Casimir bounds for a Heisenberg magnet on an infinite decorated chain of three sites per cell

Site i has spin sᵢ and spin vector Sᵢ (ħ = 1). H is the sum of h over all shifts of the site numbers by multiples of 3. Enclose the ground-state energy per cell, e₀, for
  (a) h = 2S₁·S₂ + S₁·S₃ + S₁·S₄ + S₂·S₄ + 2S₂·S₆ + S₃·S₅, with spin 3/2 on sites 1 and 2; 2 on site 3
  (b) h = 2S₁·S₂ + S₁·S₃ + S₁·S₄ + S₂·S₄ + 2S₂·S₆ + S₃·S₅, with all spins 1/2

Bounds are rounded outwards (lower ones down, upper ones up). Percentages come from the rounded numbers as printed.

(a) Giving each term its own lowest eigenvalue, e₀ ≥ −33. Larger blocks can do better, and the addition of angular momenta solves some of them. Translates of a term count as the same term.

If the spins of two groups of sites add up to p ≥ q, the scalar product of their spin vectors is at least −q(p + 1). Allowing stars (a site with some of its neighbours), write h as the sum of the left sides in
  (1/2)S₄·(S₁ + S₂ + S₅ + S₆ + S₇) ≥ −(1/2)·(3/2)·9 = −27/4
  (1/2)S₂·(S₁ + S₆) ≥ −(1/2)·(3/2)·(9/2) = −27/8
  (1/2)S₅·(S₃ + S₄ + S₉) ≥ −(1/2)·(3/2)·(13/2) = −39/8
  (1/2)S₅·(S₃ + S₄ + S₇ + S₉) ≥ −(1/2)·(3/2)·8 = −6
  (1/2)S₆·(S₂ + S₄) ≥ −(1/2)·2·4 = −4
The shared terms add up: (1/2)·2 = 1 for S₁·S₄; 1/2 + 1/2 = 1 for S₂·S₄, S₁·S₃, S₃·S₅; 1/2 + 1/2 + 1/2 + 1/2 = 2 for S₁·S₂, S₂·S₆. So e₀ ≥ −25.

Over all pairs of a group with total spin S, Σ Sᵢ·Sⱼ = [S(S+1) − Σ sᵢ(sᵢ+1)]/2. Allowing fully connected groups, write h as the sum of the left sides in
  (1/3)S₄·(S₁ + S₅ + S₆ + S₇) ≥ −(1/3)·(3/2)·(15/2) = −15/4
  (1/3)S₂·(S₁ + S₆) ≥ −(1/3)·(3/2)·(9/2) = −9/4
  S₅·(S₃ + S₄ + S₉) ≥ −(3/2)·(13/2) = −39/4
  (1/3)[S₁·S₂ + S₁·S₄ + S₂·S₄] ≥ (1/3)(3/4 − 3·(15/4))/2 = −7/4
  (2/3)[S₂·S₄ + S₂·S₆ + S₄·S₆] ≥ (2/3)(0 − 2·(15/4) − 6)/2 = −9/2
Here (1/3)·2 + 1/3 = 1 for S₁·S₄; 1/3 + 1/3 + 1 + 1/3 = 2 for S₁·S₂; 1/3 + 2/3 = 1 for S₁·S₃, S₂·S₄; 1/3 + 1 + 2/3 = 2 for S₂·S₆. So e₀ ≥ −22. Allowing bipartite blocks (two groups with every bond between them) gains nothing.

For an upper bound, take the state, repeated every six sites, with
  S₄ + S₉ (spin 7/2) and S₅ coupled to spin 2 down, with scalar product −27/4 and ⟨S₄ᶻ⟩ = −9/7, ⟨S₅ᶻ⟩ = 1, ⟨S₉ᶻ⟩ = −12/7
  S₁ᶻ = 3/2, S₂ᶻ = −3/2, S₆ᶻ = 2
In a group of sites at its largest spin p, Sᵢ acts as sᵢ/p times the group's spin, and an inner bond gives sᵢsⱼ. The moments follow from a rule: if spins p and q are coupled to total spin S with Sᶻ = S, the first has the mean z component [S(S+1) + p(p+1) − q(q+1)]/(2S + 2). A bond between separate factors of the state gives ⟨Sᵢᶻ⟩⟨Sⱼᶻ⟩. Two cells give e₀ ≤ [2·(3/2)·(−3/2) + (3/2)·(−12/7) + (3/2)·(−9/7) + (−3/2)·(−9/7) + 2·(−3/2)·2 − 12/7 + 2·(−81/28) + (−9/7)·2 + (−9/7)·(3/2) + 3/2 + 2·(−27/7) + 2·(−3/2)]/2 = −120/7 ≤ −17.1428.

Hence −22 ≤ e₀ ≤ −17.1428, a gap of 28% of the trial energy's depth below the spectrum's mean (at 0).

(b) Term by term, e₀ ≥ −6.

Allowing stars, write h as the sum of the left sides in
  (1/2)S₄·(S₁ + S₂ + S₅ + S₆ + S₇) ≥ −(1/2)·(1/2)·(7/2) = −7/8
  (1/2)S₂·(S₁ + S₆) ≥ −(1/2)·(1/2)·2 = −1/2
  (1/2)S₅·(S₃ + S₄ + S₉) ≥ −(1/2)·(1/2)·(5/2) = −5/8
  (1/2)S₅·(S₃ + S₄ + S₇ + S₉) ≥ −(1/2)·(1/2)·3 = −3/4
  (1/2)S₆·(S₂ + S₄) ≥ −1/2
Here (1/2)·2 = 1 for S₁·S₄; 1/2 + 1/2 = 1 for S₂·S₄, S₁·S₃, S₃·S₅; 1/2 + 1/2 + 1/2 + 1/2 = 2 for S₁·S₂, S₂·S₆. So e₀ ≥ −13/4 = −3.25.

Allowing fully connected groups, write h as the sum of the left sides in
  (1/3)S₄·(S₁ + S₅ + S₆ + S₇) ≥ −(1/3)·(1/2)·3 = −1/2
  (1/3)S₂·(S₁ + S₆) ≥ −(1/3)·(1/2)·2 = −1/3
  S₅·(S₃ + S₄ + S₉) ≥ −(1/2)·(5/2) = −5/4
  (1/3)[S₁·S₂ + S₁·S₄ + S₂·S₄] ≥ (1/3)(3/4 − 3·(3/4))/2 = −1/4
  (2/3)[S₂·S₄ + S₂·S₆ + S₄·S₆] ≥ (2/3)(3/4 − 3·(3/4))/2 = −1/2
Here (1/3)·2 + 1/3 = 1 for S₁·S₄; 1/3 + 1/3 + 1 + 1/3 = 2 for S₁·S₂; 1/3 + 2/3 = 1 for S₁·S₃, S₂·S₄; 1/3 + 1 + 2/3 = 2 for S₂·S₆. So e₀ ≥ −17/6 ≥ −2.8334. Allowing bipartite blocks gains nothing.

For an upper bound, take the state, repeated every six sites, with
  S₁ + S₆ (spin 1) and S₂ coupled to spin 1/2 down, with scalar product −1 and ⟨S₁ᶻ⟩ = ⟨S₆ᶻ⟩ = −1/3, ⟨S₂ᶻ⟩ = 1/6
  S₄ + S₉ (spin 1) and S₅ coupled to spin 1/2 up, with scalar product −1 and ⟨S₄ᶻ⟩ = ⟨S₉ᶻ⟩ = 1/3, ⟨S₅ᶻ⟩ = −1/6
Two cells give e₀ ≤ [2·(−1/2) + (−1/3)·(1/3) + (−1/3)·(1/3) + (1/6)·(1/3) + 2·(−1/2) + (1/3)·(−1/6) + 2·(−1/2) + (1/3)·(−1/3) + (1/3)·(−1/3) + (−1/6)·(−1/3) + 2·(−1/2) + (−1/3)·(1/6)]/2 = −20/9 ≤ −2.2222.

Hence −2.8334 ≤ e₀ ≤ −2.2222, a gap of 28% of the trial energy's depth below the spectrum's mean (at 0). A ring of 12 sites gives −2.547 (uncertified).